Two proposed lower bounds for masses 3/2, 1 and ∞ and charges −1, −1 and 3

In the 3D continuum (ħ = 1), three particles with masses 3/2, 1 and ∞ and charges −1, −1 and 3 have
H = p₁²/3 + p₂²/2 + 1/r₁₂ − 3/r₁₃ − 3/r₂₃.
E is the bottom of the spectrum, with particle 3 fixed.
Test these claims.
(a) In exp(−9r₁₃/2 − 3r₂₃), H has a mean of −9.01800 and a variance of 3.589. The continuum starts at −27/4, so by Temple's inequality E ≥ −9.01800 − 3.589/(9.01800 − 27/4).
(b) The exact ground state has ⟨1/r₁₂⟩ ≥ 1/(⟨r₁₃⟩ + ⟨r₂₃⟩), and 1s orbitals have ⟨r⟩ = 1/3 and 1/2, so E ≥ −45/4 + 1/(1/3 + 1/2).

Final and intermediate bounds are rounded outwards (lower ones down, upper ones up) unless marked otherwise, with their coefficients rounded in the safe direction and a claim's variance up. The gap comes from the printed bounds.

1. A trial state. Any state's mean energy bounds E from above. Put r₁₂ = x + y, r₁₃ = x + z, r₂₃ = y + z, with volume r₁₂r₁₃r₂₃ dx dy dz. For the weight exp(−αx − βy − γz), let Π = αβγ. In units of 1/Π³, the overlap (the integral of 1) is 2(α + β + γ)(αβ + αγ + βγ) − 4Π, and the integral of 1/r₁₂ is 2α²β² + (α + β + γ)Π. By parts, ψ = e^(−F) has ⟨p²⟩ = ⟨∇²F⟩/2. Take ψ = exp(r₁₂/2 − 11r₁₃/2 − 7r₂₃/2).
ψ² has (α, β, γ) = (10, 6, 18), Π = 1080 and overlap 2·34·348 − 4·1080 = 19344. 1/r₁₂ gives 2·60² + 36720 = 43920, 1/r₁₃ gives 2·180² + 36720 = 101520 and 1/r₂₃ gives 2·108² + 36720 = 60048.
Then p₁² gives −(1/2)·43920 + (11/2)·101520 = 536400 and p₂² gives −(1/2)·43920 + (7/2)·60048 = 188208. The kinetic energy is (1/3)·536400 + (1/2)·188208 = 272904 and the net attraction is −43920 + 3·101520 + 3·60048 = 440784.
Multiplying the exponents by λ gives ⟨H⟩ ≤ 14.108λ² − 22.786λ. At λ ≈ 0.8076, E ≤ −22.786²/(4·14.108) ≤ −9.200.

2. A bound that holds. Without 1/r₁₂ the ground state is exp(−9r₁₃/2 − 3r₂₃), at −27/4 − 9/2 = −45/4, and the next level is 27/8 higher. The bare ground state has ⟨r₁₂⟩ = 3/9 + 3/6 − (3·(9/2)² + 7·(9/2)·3 + 3·3²)/(2·(15/2)³) = 463/750, so by Cauchy–Schwarz 1/r₁₂ is at least 1/(463/750) times its projector. That lifts this one state and leaves the next level where it is.
E ≥ −45/4 + min(1/(463/750), 27/8) ≥ −9.631.

3. The claims.
(a) comes to −10.600 (rounded up). That's true, as E ≥ −9.631, but the argument fails. Temple needs a lower bound on the second level, and the tail −2/r puts infinitely many levels below −27/4. Dropping the repulsion proves only that the second level is at least −63/8.
(b) comes to −10.05. That's true, as E ≥ −9.631, but the argument fails. Those radii belong to the bare orbitals, and nothing here bounds the exact state's.

Result: −9.631 ≤ E ≤ −9.200. The gap is 4.7% of the trial state's total binding, 9.200.